A massless particle in a potential that changes its power in two dimensions: local-energy bounds for a nonlocal operator

In the continuum in two dimensions (ħ = c = 1), H = |p| + V(r), where |p| = √(−∇²) and V = 0.5r arctan(r). Bound the lowest level E for m = 0, |m| = 1 and |m| = 3. Gaps are relative to the kinetic energy.

Bounds are rounded outwards (lower ones down, upper ones up). Gaps come from the printed numbers.

Dividing out r^|m| turns each sector into the radial problem in D = 2 + 2|m| dimensions. The kernel of |p| is negative off the diagonal, so Barta's inequality survives: E ≥ inf L, with L = V + (|p|ψ)/ψ, for any positive ψ. Take ψ = z^h Q(z), with z = a²/(a² + r²), h = (D + 1)/2 and a polynomial Q. Since z^h is the Poisson kernel, |p| acts on it by a derivative in a, and further derivatives give |p|z^(h+j) = z^h Tⱼ(z)/a, with T₀ = 2hz − 1 and Tⱼ₊₁ = Tⱼ + [Tⱼ/2 − (1 − z)(hTⱼ + zTⱼ′)]/(h + j). For each number of terms, a is chosen anew and linear programs choose Q, which is rounded to integers, and interval arithmetic proves each infimum. The tables show L at a few radii, the Ritz upper bound from the same functions, and the gap between the two bounds.

For m = 0, D = 2, and the recursion starts with T₀ = −1 + 3z, T₁ = −1/3 − 2z + 5z², T₂ = −1/5 − 3z/5 − 3z² + 7z³ and T₃ = −1/7 − 12z/35 − 6z²/7 − 4z³ + 9z⁴.
- a = 1.5 and Q = 1 give L = V + (−2 + 6z)/3 ≥ 1.06, tightest at r ≈ 1.4. This ψ has ⟨|p|⟩ = 2/3 and ⟨V⟩ ≈ 0.56237.
- a = 2 and Q = 1 + z give L = V + (−4 + 3z + 15z²)/(6Q) ≥ 1.131, tightest at r ≈ 1.1.
- a = 2.5 and Q = 1 + 134z + 149z² give L = V + (−2264 − 10632z + 6690z² + 31290z³)/(75Q) ≥ 1.177, tightest at r ≈ 0 and 1.6.
- a = 2.5 and Q = 10 + z + 1066z² − 534z³ − 218z⁴ + 257z⁵ give L ≥ 1.19191, tightest at r ≈ 1.1.
- With four terms the search removed under 15% of the error, so no bound is listed.
terms | L(0.2) | L(0.6) | L(1.2) | L(2.5) | L(6) | lower | upper | gap | lower bound's time
1 | 1.318 | 1.220 | 1.078 | 1.351 | 3.668 | 1.06 | 1.2291 | 24% | 5 ms
2 | 1.165 | 1.151 | 1.132 | 1.423 | 3.679 | 1.131 | 1.1980 | 9.4% | 0.2 s
3 | 1.180 | 1.190 | 1.186 | 1.235 | 2.230 | 1.177 | 1.1927 | 2.2% | 0.2 s
6 | 1.19231 | 1.19280 | 1.19197 | 1.19214 | 1.19405 | 1.19191 | 1.192468 | 0.078% | 0.4 s
With up to eight terms Ritz reaches 1.192467, which leaves a gap of 0.078% of the kinetic energy, itself about 0.713.

For |m| = 1, D = 4, and the recursion starts with T₀ = −1 + 5z, T₁ = −1/5 − 2z + 7z², T₂ = −3/35 − 3z/7 − 3z² + 9z³ and T₃ = −1/21 − 4z/21 − 2z²/3 − 4z³ + 11z⁴.
- a = 2 and Q = 1 give L = V + (−1 + 5z)/2 ≥ 1.833, tightest at r ≈ 1.6. This ψ has ⟨|p|⟩ = 1 and ⟨V⟩ ≈ 0.95642.
- a = 2.5 and Q = 1 + 783z give L = V + (−1576 − 15610z + 54810z²)/(25Q) ≥ 1.879, tightest at r ≈ 1.8.
- a = 2.5 and Q = 1 + 1334z − 148z² give L = V + (−17858 − 181970z + 684740z² − 93240z³)/(175Q) ≥ 1.885, tightest at r ≈ 0 and 1.7.
- a = 2 and Q = 1 + 1329z − 1624z² + 624z³ give L = V + (−5506 − 72655z + 481565z² − 598920z³ + 240240z⁴)/(70Q) ≥ 1.898, tightest at r ≈ 0.85 and 1.9.
- a = 2.5 and Q = 6 − 85z + 772z² − 1128z³ + 712z⁴ − 162z⁵ give L ≥ 1.91241, tightest at r ≈ 0 and 1.3.
terms | L(0.3) | L(0.8) | L(2) | L(4) | L(8) | lower | upper | gap | lower bound's time
1 | 1.989 | 1.925 | 1.857 | 2.652 | 5.433 | 1.833 | 1.9565 | 11% | 9 ms
2 | 1.922 | 1.921 | 1.883 | 2.355 | 4.353 | 1.879 | 1.9144 | 3.2% | 0.2 s
3 | 1.891 | 1.901 | 1.895 | 2.385 | 4.402 | 1.885 | 1.9142 | 2.6% | 0.3 s
4 | 1.924 | 1.899 | 1.899 | 2.294 | 4.190 | 1.898 | 1.9137 | 1.4% | 0.3 s
6 | 1.91382 | 1.91437 | 1.91319 | 1.9297 | 2.642 | 1.91241 | 1.913346 | 0.084% | 0.4 s
With up to eight terms Ritz reaches 1.913343, which leaves a gap of 0.083% of the kinetic energy, itself about 1.12.

For |m| = 3, D = 8, and the recursion starts with T₀ = −1 + 9z, T₁ = −1/9 − 2z + 11z², T₂ = −1/33 − 3z/11 − 3z² + 13z³ and T₃ = −5/429 − 12z/143 − 6z²/13 − 4z³ + 15z⁴.
- a = 2.5 and Q = 1 give L = V + (−2 + 18z)/5 ≥ 2.884, tightest at r ≈ 2.3. This ψ has ⟨|p|⟩ = 8/5 and ⟨V⟩ ≈ 1.38082.
- a = 3 and Q = 1 + 3876z give L = V + (−1295 − 23229z + 127908z²)/(9Q) ≥ 2.918, tightest at r ≈ 2.3.
- a = 2.5 and Q = 1 + 8822z − 12773z² + 5398z³ give L = V + (−1691312 − 37591812z + 342006390z² − 482987934z³ + 208416780z⁴)/(6435Q) ≥ 2.935, tightest at r ≈ 1.1 and 2.3.
- a = 3 and Q = 487 − 6206z + 29525z² − 42684z³ + 27060z⁴ − 6203z⁵ give L ≥ 2.956605, tightest at r ≈ 1.7 and 3.0.
- With three terms the search removed under 15% of the error, so no bound is listed.
terms | L(0.4) | L(1.2) | L(2.5) | L(5) | L(12) | lower | upper | gap | lower bound's time
1 | 3.186 | 3.052 | 2.888 | 3.754 | 8.676 | 2.884 | 2.9809 | 5.8% | 10 ms
2 | 2.974 | 2.977 | 2.922 | 3.598 | 7.849 | 2.918 | 2.9589 | 2.4% | 0.2 s
4 | 2.992 | 2.936 | 2.938 | 3.546 | 7.715 | 2.935 | 2.9578 | 1.4% | 0.4 s
6 | 2.96158 | 2.96001 | 2.957096 | 2.956653 | 8.872 | 2.956605 | 2.957398 | 0.047% | 0.5 s
With up to eight terms Ritz reaches 2.957391, which leaves a gap of 0.047% of the kinetic energy, itself about 1.68.

The step from m = 0 to |m| = 1 is between 0.7199 and 0.7215.